Relaxation rate of a facilitated spin chain with a softened constraint

In equilibrium the sites of an infinite chain independently hold 0 or 1, with probabilities 1/3 and 2/3. Site i is redrawn at rate 1 if at least one of the sets {i − 2, i + 1} and {i + 1, i + 2} holds only 1's, and at rate 1/20 otherwise. Bound the generator's gap Δ.

All bounds are rounded outwards (lower ones down, upper ones up). The percentage width comes from the printed bounds, as does the percentage after “at least”, which is rounded down.

Minus the generator is H = Σhᵢ, where hᵢ = g(1 − average over site i), and the rate g depends on the context, which is written with a dot for that site. Comparison with independent sites gives Δ ≥ 1/20.

On 2 free sites (in parentheses) between fixed ones, the nonzero blocks of H are
00(00,01,10,11)00 (and 3 more with this spectrum): [[4,−2,−2,0], [−1,3,0,−2], [−1,0,3,−2], [0,−1,−1,2]]/60, eigenvalues 0, 1/20 (×2), 1/10
00(00,01,10,11)10 (and 5 more with this spectrum): [[4,−2,−2,0], [−1,41,0,−40], [−1,0,3,−2], [0,−20,−1,21]]/60, characteristic polynomial x(20x − 1)(1200x² − 1320x + 101), eigenvalues 0, 1/20, (33 − √786)/60, (33 + √786)/60
00(00,01,10,11)11 (and 5 more with this spectrum): [[42,−40,−2,0], [−20,60,0,−40], [−1,0,41,−40], [0,−20,−20,40]]/60, characteristic polynomial x(x − 1)(60x² − 123x + 44), eigenvalues 0, 0.462, 1, 1.59

On 3 free sites, the slowest blocks of H are
00(000,001,010,011,100,101,110,111)00 (and 1 more with this spectrum): [[6,−2,−2,0,−2,0,0,0], [−1,5,0,−2,0,−2,0,0], [−1,0,5,−2,0,0,−2,0], [0,−1,−1,42,0,0,0,−40], [−1,0,0,0,5,−2,−2,0], [0,−1,0,0,−1,4,0,−2], [0,0,−1,0,−1,0,4,−2], [0,0,0,−20,0,−1,−1,22]]/60, characteristic polynomial x(20x − 1)²(10x − 1)²(9000x³ − 11250x² + 2100x − 97), eigenvalues 0, 1/20 (×2), 0.0733, 1/10 (×2), 0.142, …
01(000,001,010,011,100,101,110,111)00 (and 1 more with this spectrum): [[6,−2,−2,0,−2,0,0,0], [−1,43,0,−40,0,−2,0,0], [−1,0,5,−2,0,0,−2,0], [0,−20,−1,61,0,0,0,−40], [−1,0,0,0,5,−2,−2,0], [0,−1,0,0,−1,42,0,−40], [0,0,−1,0,−1,0,4,−2], [0,0,0,−20,0,−20,−1,41]]/60, eigenvalues 0, 1/20, 0.0821, (33 − √786)/60, 0.133, …

Upper bounds. A test function Σₓe^(ikx)uₓ gives Δ ≤ f/S, its Dirichlet form over its variance, per site. Below, [w] is 1 where the string w occurs and 0 elsewhere. For u = [000] at k = 0, f sums probability × rate × |change|² over one direction of each move that contributes: 00(1→0)00 2/243 × 1/60 × 9; 00(1→0)01 4/243 × 1/60 × 4; 00(1→0)10 4/243 × 1/60 × 1; 00(1→0)11 8/243 × 1/3 × 1; 10(1→0)00 4/243 × 1/60 × 4; 10(1→0)01 8/243 × 1/60 × 1; 1(1→0)00 4/81 × 1/60 × 1. S is the Fourier sum of the covariances at all distances, and both come from unrounded values. The best few distinct bounds from each length of string, with k the best multiple of π/2 or π/3 for each u:
u | mean | covariance at distance 0, 1, … | k | S | f | Δ ≤
[0] | 1/3 | 2/9 | 0 | 2/9 | 331/2430 | 331/540
[00] | 1/9 | 8/81, 2/81 | 0 | 4/27 | 188/3645 | 47/135
[10] | 2/9 | 14/81, −4/81 | π | 22/81 | 145/1458 | 145/396
[000] | 1/27 | 26/729, 8/729, 2/729 | 0 | 46/729 | 13/810 | 117/460
[100] | 2/27 | 50/729, −4/729, −4/729 | π/2 | 58/729 | 277/7290 | 277/580
[0000] | 1/81 | 80/6561, 26/6561, 8/6561, 2/6561 | 0 | 152/6561 | 202/32805 | 101/380
[00000] | 1/243 | 242/59049, 80/59049, 26/59049, 8/59049, … | 0 | 158/19683 | 0.002325 | 0.290
[000000] | 1/729 | 0.00137, 0.000455, 80/531441, 26/531441, … | 0 | 0.00272 | 0.000866 | 0.319
Optimizing u on 2, 3, 7, 9 sites (2, 4, 64, 256 parameters, 0.4 s) gives Δ ≤ 0.348, 0.241, 0.179, 0.175 at k = 0.

Lower bounds. Let εₘ be the least nonzero level of m consecutive terms with the worst fixed boundary. Terms more than 2 apart commute, so their products are ≥ 0, and ‖h‖ ≤ 1. Squaring the block and adding its translates, as Knabe did, then gives Δ ≥ (mεₘ − 2²)/(m − 2), which no length below makes positive. More flexibly, a semidefinite program makes Σᵢⱼhᵢhⱼ/(m − |i − j|) − γΣhᵢ/m + Y⊗1 − 1⊗Y ≥ 0 on the block, where Y acts on the excited states of m − 1 terms, within each class of strings that they connect. Over all translates Y cancels and only distant products are missing, so H² ≥ γH and Δ ≥ γ.
m | largest matrix | εₘ ≥ | that boundary | unknowns in Y | γ | seconds
3 | 8 | 1/20 | 00…00 | 96 | fails (≈ −0.056) | 0.03
4 | 16 | 1/20 | 00…00 | 448 | 0.0847 | 0.1
5 | 32 | 1/20 | 00…00 | 1920 | 0.139 | 2
6 | 64 | 1/20 | 00…00 | 7936 | 0.147 | 75
7 | 128 | 0.049999 | 00…00 | – | not run | 0.1
8 | 256 | 0.049999 | 00…00 | – | not run | 0.6

What mattered at m = 5. Each version of that inequality is limited by a worst block state (uncertified), whose products at distance 0, 1, … add up to about the best γ, in units of its energy. With Y = 0 it has 48, 14, 27, 6, 5% of its energy on successive terms, whereas Y forces equal shares.
version | % of its energy in the leading contexts | products by distance | γ
Y = 0 | 00·11: 39, 01·11: 25, 00·10: 11, 00·00: 8, the rest: 17 | 0.7268, −0.2826, −0.5158, 0.0537, 0.0221 | 0.00418
no products beyond distance 2 | 01·11: 16, 01·10: 12, 11·10: 11, 00·11: 11, the rest: 50 | 0.5075, −0.1609, −0.2907 | 0.0559
full | 00·10: 16, 00·00: 16, 01·00: 14, 01·10: 13, the rest: 41 | 0.302, −0.111, −0.104, 0.019, 0.034 | 0.139

So 0.147 ≤ Δ ≤ 0.175, a width of 16% of the upper bound. The level ε₈ ≤ 0.050001, with ≈0, ≈0, ≈0, ≈0, ≈0, ≈0, ≈0, 100% of its energy on successive terms (averaged over its degenerate states), lies at least 65% below Δ: the ends put it inside the bulk gap.